Sums of squares for the gap of a qutrit chain with a matrix-product ground state

On an infinite chain with the states |0⟩, |1⟩, |2⟩, Ω has amplitudes ⋯A(s₁)A(s₂)⋯, where
A(0) = [[1,0,0], [0,2,0], [0,0,1]]
A(1) = [[0,1,0], [0,0,3], [0,0,0]]
A(2) = [[0,0,0], [3,0,0], [0,1,0]]
In H = Σhᵢ, each h projects 3 adjacent sites on the kernel of their density matrix in Ω. Bound the bulk gap Δ.

All bounds are rounded outwards (lower ones down, upper ones up). The percentage width comes from the printed bounds, as does the factor after “at least”, which is rounded down.

The entries of A(s₁)A(s₂)A(s₃) give the 3-site states that occur in Ω:
(1,1): |000⟩ + 3|012⟩ + 6|102⟩ + 3|120⟩
(1,2): |001⟩ + 2|010⟩ + 4|100⟩ + 3|112⟩ + 3|121⟩
(1,3): 3|011⟩ + 6|101⟩ + 3|110⟩
(2,1): 12|002⟩ + 6|020⟩ + 9|122⟩ + 3|200⟩ + 9|212⟩
(2,2): 8|000⟩ + 6|012⟩ + 6|021⟩ + 3|102⟩ + 6|120⟩ + 3|201⟩ + 6|210⟩
(2,3): 12|001⟩ + 6|010⟩ + 3|100⟩ + 9|121⟩ + 9|211⟩
(3,1): 3|022⟩ + 6|202⟩ + 3|220⟩
(3,2): |002⟩ + 2|020⟩ + 4|200⟩ + 3|212⟩ + 3|221⟩
(3,3): |000⟩ + 3|021⟩ + 6|201⟩ + 3|210⟩
They span 9 of 27 dimensions. Products of length 2 span all 3×3 matrices and 3 sites have exactly 9 zero-energy states. So on any longer stretch those differ only by their end indices, and Ω is the infinite chain's only one. The range of h, split into the parts P that it does not mix, is the orthogonal complement, spanned by these orthogonal vectors (squared norms in brackets):
P₁: φ₁ = |111⟩ (1)
P₂: φ₂ = |222⟩ (1)
P₃: φ₃ = |012⟩ − |120⟩ (2); φ₄ = |021⟩ − |210⟩ (2); φ₅ = |012⟩ − |021⟩ − |102⟩ + |120⟩ + |201⟩ − |210⟩ (6); φ₆ = 18|000⟩ − 7|012⟩ − 7|021⟩ + 4|102⟩ − 7|120⟩ + 4|201⟩ − 7|210⟩ (552)
P₄: φ₇ = |112⟩ − |121⟩ + |211⟩ (3); φ₈ = |001⟩ + |010⟩ − |121⟩ − |211⟩ (4); φ₉ = |001⟩ − |010⟩ − 2|100⟩ + 2|112⟩ + |121⟩ − |211⟩ (12); φ₁₀ = 5|001⟩ − 8|010⟩ + 5|100⟩ − |112⟩ − 2|121⟩ − |211⟩ (120)
P₅: φ₁₁ = |122⟩ − |212⟩ + |221⟩ (3); φ₁₂ = |002⟩ + |020⟩ − |122⟩ − |212⟩ (4); φ₁₃ = |002⟩ − |020⟩ − |122⟩ − 2|200⟩ + |212⟩ + 2|221⟩ (12); φ₁₄ = 5|002⟩ − 8|020⟩ − |122⟩ + 5|200⟩ − 2|212⟩ − |221⟩ (120)
P₆: φ₁₅ = |011⟩ − |110⟩ (2); φ₁₆ = |011⟩ − |101⟩ + |110⟩ (3)
P₇: φ₁₇ = |022⟩ − |220⟩ (2); φ₁₈ = |022⟩ − |202⟩ + |220⟩ (3)

The transfer map E(X) = ΣA(s)XA(s)ᵀ is [[1,1,0], [9,4,9], [0,1,1]] on X₁₁,X₂₂,X₃₃, [[2,3], [3,2]] on X₁₂,X₂₃ (likewise transposed) and 1 on X₁₃ (likewise transposed). From (x + 2)(x + 1)²(x − 1)³(x − 5)²(x − 7) = 0 its top eigenvalue is λ = 7, with left eigenvector L = diag(3, 2, 3) and right R = diag(1, 6, 1). The next in modulus is 5, so the correlation length is 2.97.

Upper bound. Superpose, with phases zˣ = e^(ikx), the states in which site x has B in place of A, where B(0) = 2e₂₁, B(1) = e₁₁ + 2e₂₂ − e₃₃, B(2) = 0 in matrix units eᵢⱼ. A term of H feels only the copies with B under it, and each φ with N ≠ 0 contributes:
φ | N = ⟨φ|BAA + zABA + z²AAB⟩ | tr(N†LNR)/‖φ‖²
φ₁ | (3+6z−3z²)e₁₃ | 162 − 54 cos 2k
φ₃ | (12z−6z²)e₂₁ + (2−z)e₃₂ | 225 − 180 cos k
φ₄ | −3ze₂₁ + (−4z+2z²)e₃₂ | 189 − 144 cos k
φ₅ | (9z−3z²)e₂₁ + (−1−3z+2z²)e₃₂ | 72 − 36 cos k − 12 cos 2k
φ₆ | (−33z+30z²)e₂₁ + (10−13z+2z²)e₃₂ | 741/46 − (399/23) cos k + (30/23) cos 2k
φ₇ | (3+6z−3z²)e₁₁ + (3+6z−3z²)e₃₃ | 108 − 36 cos 2k
φ₈ | ze₁₁ + (9z−4z²)e₂₂ + (3−7z+2z²)e₃₃ | 1353/4 − (537/2) cos k + 9 cos 2k
φ₉ | (4+7z−6z²)e₁₁ + (−13z+8z²)e₂₂ + (−1−5z+2z²)e₃₃ | 1063/4 − (435/2) cos k − 13 cos 2k
φ₁₀ | (2−4z+3z²)e₁₁ + (−44z+22z²)e₂₂ + (1+2z−2z²)e₃₃ | 4859/20 − (1947/10) cos k + (1/5) cos 2k
φ₁₁ | (−3−6z+3z²)e₃₁ | 54 − 18 cos 2k
φ₁₂ | (3−6z+2z²)e₃₁ | 147/4 − 45 cos k + 9 cos 2k
φ₁₃ | (3+2z−4z²)e₃₁ | 29/4 − cos k − 6 cos 2k
φ₁₄ | (3−2z+z²)e₃₁ | 7/20 − (2/5) cos k + (3/20) cos 2k
φ₁₅ | (−2−3z+2z²)e₁₂ + (15z−6z²)e₂₃ | 414 − 180 cos k − 72 cos 2k
φ₁₆ | (1+3z−2z²)e₁₂ + (9z−3z²)e₂₃ | 144 − 72 cos k − 24 cos 2k
The sum 2275 − 1356 cos k − (99059/460) cos 2k, over λ³tr(LR) = 6174, is the energy per site: 0.1140 at k = 0. Copies 0,1,2,3 sites apart overlap by 31/63, 59/441, 641/6174, 0.0730, and the Fourier sum of all overlaps is the squared norm per site, 71/48. So Δ ≤ 0.0771. The single mode Σₓe^(ikx)(Oₓ − ⟨O⟩)Ω with O = |1⟩⟨0| and k = 0 gives 0.217. Optimizing B on 1, 2, 3, 4 sites (18, 54, 162, 486 parameters, 2 s) gives Δ ≤ 0.0771, 0.0766, 0.0756, 0.0755 at k = 0.

Lower bounds. Let εₘ be the least nonzero level of m consecutive terms with open ends. Terms more than 2 apart commute, so their products are ≥ 0, and ‖h‖ ≤ 1. Squaring the block and adding its translates, as Knabe did, then gives Δ ≥ (mεₘ − 2²)/(m − 2), which no length below makes positive. More flexibly, a semidefinite program makes Σᵢⱼhᵢhⱼ/(m − |i − j|) − γΣhᵢ/m + Y⊗1 − 1⊗Y ≥ 0 on the block, where Y acts on the excited states of m − 1 terms, within each class of strings that they connect. Over all translates Y cancels and only distant products are missing, so H² ≥ γH and Δ ≥ γ.
m | largest matrix | εₘ ≥ | unknowns in Y | γ | seconds
3 | 51 | 0.2477 | 458 | 0.0232 | 0.3
4 | 141 | 0.1850 | 4210 | 0.0673 | 22
5 | 393 | 0.1582 | – | not run | 0.5

What mattered at m = 3. Each version of that inequality is limited by a worst block state (uncertified), whose products at distance 0, 1, … add up to about the best γ, in units of its energy.
version | % of its energy in the leading parts of h | products by distance | γ
Y = 0 | P₄: 21, P₅: 21, P₃: 12, P₆: 12, the rest: 34 | 1.000, −0.867, −0.508 | none
full | P₄: 20, P₅: 20, P₃: 16, P₆: 14, the rest: 30 | 1.0000, −0.7041, −0.2727 | 0.0232
The best trial state puts 6.8, 6.8, 17.0, 19.0, 19.0, 15.7, 15.7% of its energy in P₁, P₂, P₃, P₄, P₅, P₆, P₇ (averaged over 2 degenerate ones).

So 0.0673 ≤ Δ ≤ 0.0755, a width of 11% of the upper bound. The level ε₅ exceeds Δ by a factor of at least 2.0. A ring of 9 sites has gap 0.0765 (uncertified), but these bounds are for the infinite chain.